The monomer–dimer gas on the quartz net with two types of bond

The infinite quartz net has sites A, B and C in each cell (r₁,r₂,r₃). With a bare letter meaning cell 0, the bonds of type 1 are the translates of A–B, A–B(−1,0,0), A–C(−1,0,−1) and A–C(0,−1,−1); those of type 2 are the translates of B–C and B–C(0,−1,0). Dimers cover bonds, no two sharing a site, with activity 2z on type 1 and z on type 2, where z = 1/4. Bound the pressure p = lim (ln Z)/N per site.

Bounds are rounded outwards (lower ones down, upper ones up). Gaps and percentages come from the printed numbers.

By Heilmann–Lieb the matching polynomial's roots are real, with squares x ≤ 4×6 = 24, as a path continues along bonds of total weight at most 6. So p is the mean of g(x) = ½ ln(1 + (1/4)x), whose derivatives alternate in sign. By Godsil, ⟨xᵏ⟩ counts closed walks of length 2k on the tree of self-avoiding paths, each outward step weighted by its activity over z.

From A, the paths of 1, 2, … steps weigh 8, 32, 176, 848, 4112, and the closed walks of 2, 4, … steps 8, 8² + 4×2×4 = 96, 8³ + 2×8×32 + 4×2×4² + 176 = 1328, then 19872 and 312624.
From B or C, the paths of 1, 2, … steps weigh 6, 34, 154, 778, 3850, and the closed walks of 2, 4, … steps 6, 6² + 2×2×6 + 2×5 = 70, 6³ + 2×6×34 + 2×2×6² + 2×5² + 154 = 972, then 14646 and 231828.
With three rings of 6 bonds per cell, of total weight 48, the mean first departs from that on the tree of all non-reversing paths at k = 6: 12681272/3 − 12×48/3 = 12680696/3.

For k = 0, 1, …, the moments mₖ = ⟨xᵏ⟩ begin 1, 20/3, 236/3, 3272/3, 16388, 258760, 12680696/3, 212346896/3. The means of (24 − x)xᵏ begin 52/3, 244/3, 2392/3, 9788, 134552, 5950024/3.

A Gauss, Radau or Lobatto rule replaces the spectrum by a few weighted nodes with the same moments up to order K, fixing none, one or both ends of x's range as nodes. The others are the roots of a polynomial that is orthogonal under the weight which vanishes at those ends. The rule integrates a Hermite interpolant of g, whose remainder has one sign, so rules with a node at 0 give lower bounds and the others upper bounds.
K = 1: Lobatto gives (13/18) g(0) + (5/18) g(24), so p ≥ 0.270.
   Gauss gives g(20/3), so p ≤ 0.491.
K = 2: Radau gives (77/177) g(0) + (100/177) g(59/5), so p ≥ 0.388.
   Radau gives (676/753) g(61/13) + (77/753) g(24) ≈ 0.3484 + 0.0995, so p ≤ 0.448.
K = 3: Lobatto gives 0.3765 g(0) + 0.5844 g(598/61) + (203/5196) g(24) ≈ 0 + 0.3619 + 0.0380, so p ≥ 0.399.
   Gauss, from the roots of 11x² − 182x + 348, gives 0.6324 g((91 − √4453)/11) + 0.3676 g((91 + √4453)/11) ≈ 0.139 + 0.280, so p ≤ 0.419.
K = 4: Radau, from the roots of 609x² − 13193x + 56045, gives 0.285479 g(0) + 0.463908 g(5.80202) + 0.250613 g(15.8614) ≈ 0 + 0.2079 + 0.2008, so p ≥ 0.4087.
   Radau, from the roots of 4053x² − 58955x + 90197, gives 0.570785 g(1.7375) + 0.413371 g(12.809) + 0.0158443 g(24) ≈ 0.10295 + 0.29672 + 0.01542, so p ≤ 0.4151.
K = 5: Lobatto, from the roots of 90197x² − 1765836x + 6456291, gives 0.259468 g(0) + 0.435535 g(4.8653) + 0.298487 g(14.712) + 0.00650971 g(24) ≈ 0 + 0.1733 + 0.2303 + 0.0063, so p ≥ 0.4099.
   Gauss, from the roots of 47999x³ − 1277304x² + 8346517x − 7513108, gives 0.4564 g(1.068) + 0.3657 g(8.710) + 0.1779 g(16.83) ≈ 0.0540 + 0.2114 + 0.1468, so p ≤ 0.4122.

Gaps are relative to the last row's midpoint, p ≈ 0.411, and some odd K are skipped.
K | p ≥ | p ≤ | gap/p
6 | 0.41093 | 0.41174 | 0.20%
7 | 0.41108 | 0.41139 | 0.075%
8 | 0.41122 | 0.41133 | 0.027%
10 | 0.411259 | 0.411275 | 0.0039%
12 | 0.4112644 | 0.4112667 | 0.00056%
13 | 0.41126479 | 0.41126569 | 0.00022%
These rules and 13 exact moments took 0.6 s. The Mayer series begins 5/6 − 59/48 + 409/144 − 4097/512 ≈ −5.558, with growing terms. At K = 8, knowing only x ≤ 48 gives p ≤ 0.41136, and having no ceiling p ≤ 0.41139, which multiply the gap by 1.3 and 1.5.

The covered share of the sites is ρ = ⟨zx/(1 + zx)⟩. Its derivatives in x alternate too, and the rules without the top node are Padé approximants. These are the first few.
ρ ≤ 20z/(3 + 20z) = 0.6250
ρ ≥ 100z/(15 + 177z) ≥ 0.4219
ρ ≤ (220z + 1044z²)/(33 + 546z + 1044z²) ≤ 0.5123
ρ ≥ (12180z + 120136z²)/(1827 + 39579z + 168135z²) ≥ 0.4747
ρ ≤ (959980z + 14218316z² + 22539324z³)/(143997 + 3831912z + 25039551z² + 22539324z³) ≤ 0.4905
K = 13 gives 0.485936 ≤ ρ ≤ 0.485947. The Bethe approximation, which ignores rings, gives p ≈ 0.4112585, and that lies 0.0015% of p below the lower bound.